Closed-walk bounds for the Γ-matrix Kitaev model on the CdSO₄ net, K = (3, 2)

Spins 3/2, each with five anticommuting Hermitian matrices Γ that square to 1, sit on the infinite CdSO₄ net (layers of parallel chains, stacked crosswise). Its 3D cell has two sites (A1, A2), and A1(1,0,0) is A1 shifted by (1,0,0) cells. Each cell's four bonds form two symmetry classes:
class 1, K₁ = 3: A1–A1(1,0,0), A2–A2(0,1,0) (making chains)
class 2, K₂ = 2: A1–A2, A1–A2(0,0,1) (making chains)
A site uses a different Γ for each of its bonds in H = Σ K ΓᵢΓⱼ. Bound the ground-state energy per site, e, without assuming a flux sector.

Bounds are rounded outwards (lower ones down, upper ones up), and any percentage after “over” down. Gaps come from the printed bounds.

Kitaev's mapping turns H into free Majorana fermions with conserved bond signs uᵢⱼ = −uⱼᵢ = ±1. For the best signs, e = −⟨|ε|⟩/2, averaged over the eigenvalues ε of Mᵢⱼ = iKuᵢⱼ. Row sums show |ε| ≤ 10. The moments μₙ = ⟨εⁿ⟩ count closed walks, and odd loops cancel against their reverses. Let w₁, w₂, w₃, w₄ be the mean product of iu around these loops, from −1 (π flux) to 1:
w₁: A1–A2–A2(0,1,0)–A1(0,1,0)–A2(0,1,1)–A2(0,0,1), two hexagons a cell
w₂: A1–A1(1,0,0)–A2(1,0,0)–A2(1,1,0)–A1(1,1,0)–A1(0,1,0)–A2(0,1,1)–A2(0,0,1), four octagons a cell
w₃: A1–A2–A2(0,1,0)–A1(0,1,0)–A1(1,1,0)–A2(1,1,0)–A2(1,0,0)–A1(1,0,0), two octagons a cell
w₄: A1–A2–A2(0,1,0)–A2(0,2,0)–A1(0,2,0)–A2(0,2,1)–A2(0,1,1)–A2(0,0,1), two octagons a cell
With ΣK² = 26 at A1,
  μ₂ = 26
  μ₄ = 1158
  μ₆ = 60788 + 1728w₁
  μ₈ = 3467782 + 281088w₁ + 41472w₂ + 20736w₃ + 20736w₄
  μ₁₀ = 208179036 + 31487040w₁ + 8087040w₂ + 4043520w₃ + 4043520w₄ + 2508480v
where −1 ≤ v ≤ 1 averages the 32 further loops a cell that 10 steps can trace.

Cauchy–Schwarz gives e ≥ −√μ₂/2 ≥ −2.5496. An even polynomial that touches t = |ε| from above at 3 and 8 uses more:
  83520 + 13465t² − 170t⁴ + t⁶ − 63888t = (t − 3)²(t − 8)²(145 + 22t + t²) ≥ 0.
Averaging gives 63888⟨|ε|⟩ ≤ 297538 + 1728w₁, which is at most 299266, at w₁ = 1. So e ≥ −13603/5808 > −2.3422.

For a trial sector, take u = 1 along each bond as listed, but −1 on A1–A2(0,0,1), A1(0,1,0)–A1(1,1,0), A2(0,1,0)–A2(0,2,0) and A1(0,1,0)–A2(0,1,0), repeated by (1,0,0), (0,2,0) and (0,0,1). Then w₁ = 1, w₂ = −1, w₃ = −1 and w₄ = 1, and this sector has μ₄ = 1158 and μ₆ = 62516. Hölder's inequality gives e ≤ −√(μ₂³/μ₄)/2 ≤ −1.9479, and polynomials under |ε| of degree 8, 12 and 32 give −2.1544, −2.2250 and −2.2761. An uncertified band sum is −2.2824.

Any even polynomial above |ε| on [0, 10] bounds e from below once every loop is given its worst flux. A linear program picks one of each degree, and Sturm's theorem checks it. The last two columns describe the uncertified optimum, and like the gap they use the loop relations.
degree | loop types | e ≥ | with loop relations | relative gap to −2.2761 | touches at t | w₁, w₂, w₃, w₄
2 | 0 | −2.5496 | −2.5496 | 12% | 5.1 | –
4 | 0 | −2.4332 | −2.4332 | 6.9% | 4.4, 10.0 | –
6 | 1 | −2.3366 | −2.3366 | 2.7% | 3.2, 7.5 | 1
8 | 4 | −2.3250 | −2.3211 | 2.0% | 3.0, 7.1, 10.0 | 1, −1, −1, 1
10 | 11 | −2.3132 | −2.3039 | 1.2% | 2.5, 6.0, 8.3 | 1, −1, −1, 1
12 | 32 | −2.3132 | −2.2997 | 1.0% | 2.4, 5.6, 8.0, 10.0 | 1, −1, −1, 1
14 | 133 | −2.3132 | −2.2939 | 0.78% | 2.1, 4.8, 7.2, 8.7 | 1, −1, −1, 1
Two loops of type 1 merge into one of type 4, whose sign is their product. That relation requires 2w₁ − w₄ ≤ 1. Without the relations, the optimum at degree 8 has w₁ = 1 and w₄ = −1, which makes the left side 3.

The best lower bound is the table's entry for degree 14 with loop relations, from a separate polynomial that isn't printed. So −2.2939 ≤ e ≤ −2.2761. At degree 14 with the loop relations, w₁ ≤ −0.39 would force e ≥ −2.2759, so over 30% of those hexagons have zero flux; and w₂ ≥ 0.55 would force e ≥ −2.2759, so over 22% of those octagons have π flux; and w₃ ≥ 0.66 would force e ≥ −2.2759, so over 17% of those octagons have π flux. The 0.0178 between the bounds is too wide for this energy argument to fix the sign of w₁, w₂ or w₃. Only w₁, w₂ and w₃ were tested in this way.